Second-order bounds on the electric field gradient at Cl1 in tetrachloroethylene

Tetrachloroethylene, C₂Cl₄, has the SMILES ClC(Cl)=C(Cl)Cl, whose order numbers its heavy atoms. It is held planar, with these (y, z) in Å and their images under y → −y and z → −z: Cl1 (−1.45, 1.57), C2 (0, 0.67). Ĥ is the Coulomb Hamiltonian of 36 electrons (44 more are frozen) in 20 orbitals: 6ag² 6b₁u² 5b₂u² 5b₃g² 7ag² 7b₁u² 8ag² 6b₂u² 2b₃u² 6b₃g² 2b₂g² 9ag² 8b₁u² 2b₁g² 7b₂u² 2au² 7b₃g² 3b₃u² of Hartree–Fock (RHF) in cc-pVDZ, and the lowest 2 of the 6 virtual combinations closest to the STO-3G space. Its rounded integrals define a finite-basis problem, not the continuum one. Energies are in Eh, with totals counted from E(RHF) = −1913.693 Eh. The Fock levels are 6ag −1.274, 6b₁u −1.200, 5b₂u −1.148, 5b₃g −1.119, 7ag −0.987, 7b₁u −0.753, 8ag −0.683, 6b₂u −0.671, 2b₃u −0.621, 6b₃g −0.581, 2b₂g −0.535, 9ag −0.512, 8b₁u −0.502, 2b₁g −0.500, 7b₂u −0.493, 2au −0.484, 7b₃g −0.450, 3b₃u −0.363, 3b₂g 0.201 and 8b₂u 0.262. Percentages are uncertified weights of vectors in excitations i → a of the RHF determinant (only the largest are listed).

ψ is the lowest of 1790 ¹Ag states (in D₂h), and A is the electric field gradient at Cl1, Σq(3x² − r²)/r⁵ over all other charges q, about that nucleus, averaged over its D₂h images (in a.u.). Operators are projected on these states. Enclose ⟨A⟩ in ψ with a width quadratic in the error of the trial states φ: the normalized Møller–Plesset wavefunctions through a given order. A sharp floor under the second level may be used. Bounds are rounded outwards. Widths are taken from the printed bounds; other table entries, intermediate steps and diagnostics use unrounded values.

As exceptions, shares of the width and ratios quoted in the text come from the printed numbers. The bound s on the sine of φ's angle to ψ is rounded up.

The one-electron matrix of A has the rounded eigenvalues −1.399, −1.356, −1.309, −1.3, −0.0001, 0.005, 0.006 (×2), 0.01, 0.012, 0.015, 0.022, 0.343, 0.382, 0.547, 0.612, 0.661, 0.663, 0.743, 0.936, and the nuclei and frozen electrons add −0.331. Filling the unrounded ones from either end with 18 pairs gives A₋ = −4.49 ≤ A ≤ A₊ = 4.38. The second ¹Ag level (75% 2b₂g → 3b₂g), rounded down, is β = 0.450. A verified Cholesky factorization of Ĥ − β plus a rank-one term proves that only ψ lies below it (this step needs the whole matrix, and is not timed below). Let E and a be the means in φ, r = (Ĥ − E)φ, σ = ‖r‖ and f = (A − a)φ. By Temple and Eckart, the sine of φ's angle to ψ is at most s = σ/√(σ² + (β − E)²).

For x ⊥ φ, subtracting [Ĥ, |x⟩⟨φ| − |φ⟩⟨x|] from A leaves ⟨A⟩ unchanged since ψ is an eigenstate (the hypervirial theorem). In φ, the mean becomes a′ = a − 2⟨r, x⟩ and the spread ρ = ‖f − Kx‖, where K is Ĥ − E projected off φ. Splitting ψ along and across φ then puts ⟨A⟩ between a′ ∓ 2sρ + s²(A∓ − a′ ∓ 2σ‖x‖), and solving Kx ≈ f removes the term linear in s.

Order 3 has E = −0.0385 and σ = 0.01298, so s = 0.01298/√(0.01298² + 0.4885²) ≈ 0.0266. It has a = −1.73899, ‖f‖ = 1.001 and ⟨r, f⟩ = 0.00117. On f, K has mean 0.56231 and root mean square 0.58551, so the best multiple is x = (0.56231/0.58551²) f = 1.64 f, with ρ = 1.001×√(1 − (0.56231/0.58551)²) ≈ 0.279. With x minimizing ρ among m vectors f, Kf, …:
m | ms | ρ | ‖x‖ | a′ | 2sρ | lower | upper
0 | – | 1.00 | 0 | −1.73899 | 0.0532 | −1.80 | −1.68
1 | 7 | 0.279 | 1.64 | −1.74283 | 0.0148 | −1.760 | −1.723
2 | 16 | 0.139 | 1.81 | −1.74381 | 0.00736 | −1.754 | −1.732
4 | 28 | 0.0417 | 1.88 | −1.74448 | 0.00222 | −1.749 | −1.737
8 | 41 | 0.00175 | 1.90 | −1.74464 | 9.29×10⁻⁵ | −1.7468 | −1.7401
16 | 60 | 1.38×10⁻⁵ | 1.90 | −1.74464 | 7.35×10⁻⁷ | −1.7467 | −1.7402

At m = 8 the bounds are −1.74464 − 9.29×10⁻⁵ − 0.000705×(2.745 + 0.049) and −1.74464 + 9.29×10⁻⁵ + 0.000705×(6.125 + 0.049). The two terms in ρ are then 2.8% of the width, against 89% at m = 0. The last x is 69% 2b₂g → 3b₂g and 25% 6b₂u → 8b₂u, and its largest contributions to a′ − a are −0.0028 (2b₃u 3b₃u → 3b₂g²), −0.0022 (2b₂g → 3b₂g) and 0.00069 (3b₃u² → 3b₂g²).

Diagonalization gives −1.744636, from which these errors are counted. Each row uses the first m within 15% of its best width, and the last column divides its width by 0.00728, the distance from RHF's −1.73736 to the uncertified true −1.74464 (A₋ or A₊ marks a bound no better than that):
φ | dimension | σ | s | error of a | of the last a′ | width at m = 0 | m used | lower | upper | relative width
RHF | 1 | 0.200 | 0.406 | 0.0073 | 0.0055 | 3.1 | 4 | −2.4 | −0.5 | 260
order 1 | 105 | 0.0709 | 0.146 | 0.0070 | 0.0013 | 0.78 | 4 | −1.83 | −1.59 | 33
order 2 | 1790 | 0.0297 | 0.0608 | 0.0089 | 9.9×10⁻⁵ | 0.28 | 8 | −1.756 | −1.721 | 4.8
order 3 | 1790 | 0.0130 | 0.0266 | 0.0056 | −6.9×10⁻⁶ | 0.12 | 8 | −1.7468 | −1.7401 | 0.92
order 4 | 1790 | 0.00548 | 0.0113 | 0.0031 | −6.2×10⁻⁶ | 0.047 | 8 | −1.7451 | −1.7438 | 0.18
order 6 | 1790 | 0.000884 | 0.00181 | 0.00057 | −2.7×10⁻⁷ | 0.0073 | 16 | −1.744646 | −1.744616 | 0.0041

From order 1 to order 6, s falls 81-fold, the plain width 110-fold and the corrected one 8000-fold. The RHF value, −1.7373646, is first excluded by order 3, and order 6 proves that correlation in this space lowers ⟨A⟩ by 0.007251 to 0.007282 a.u. ⟨A⟩ is negative, as RHF is the first to prove. Of the uncertified shift, −0.0073, changes of occupation (chiefly 6b₂u −0.005, 2b₃u −0.021, 3b₃u −0.053, 3b₂g +0.077 and 8b₂u +0.011) supply 0.0370. The other −0.0443 is off-diagonal, A_pq times the density matrix, with its largest term from 2b₃u–3b₃u (2×0.657×(−0.0326) ≈ −0.043).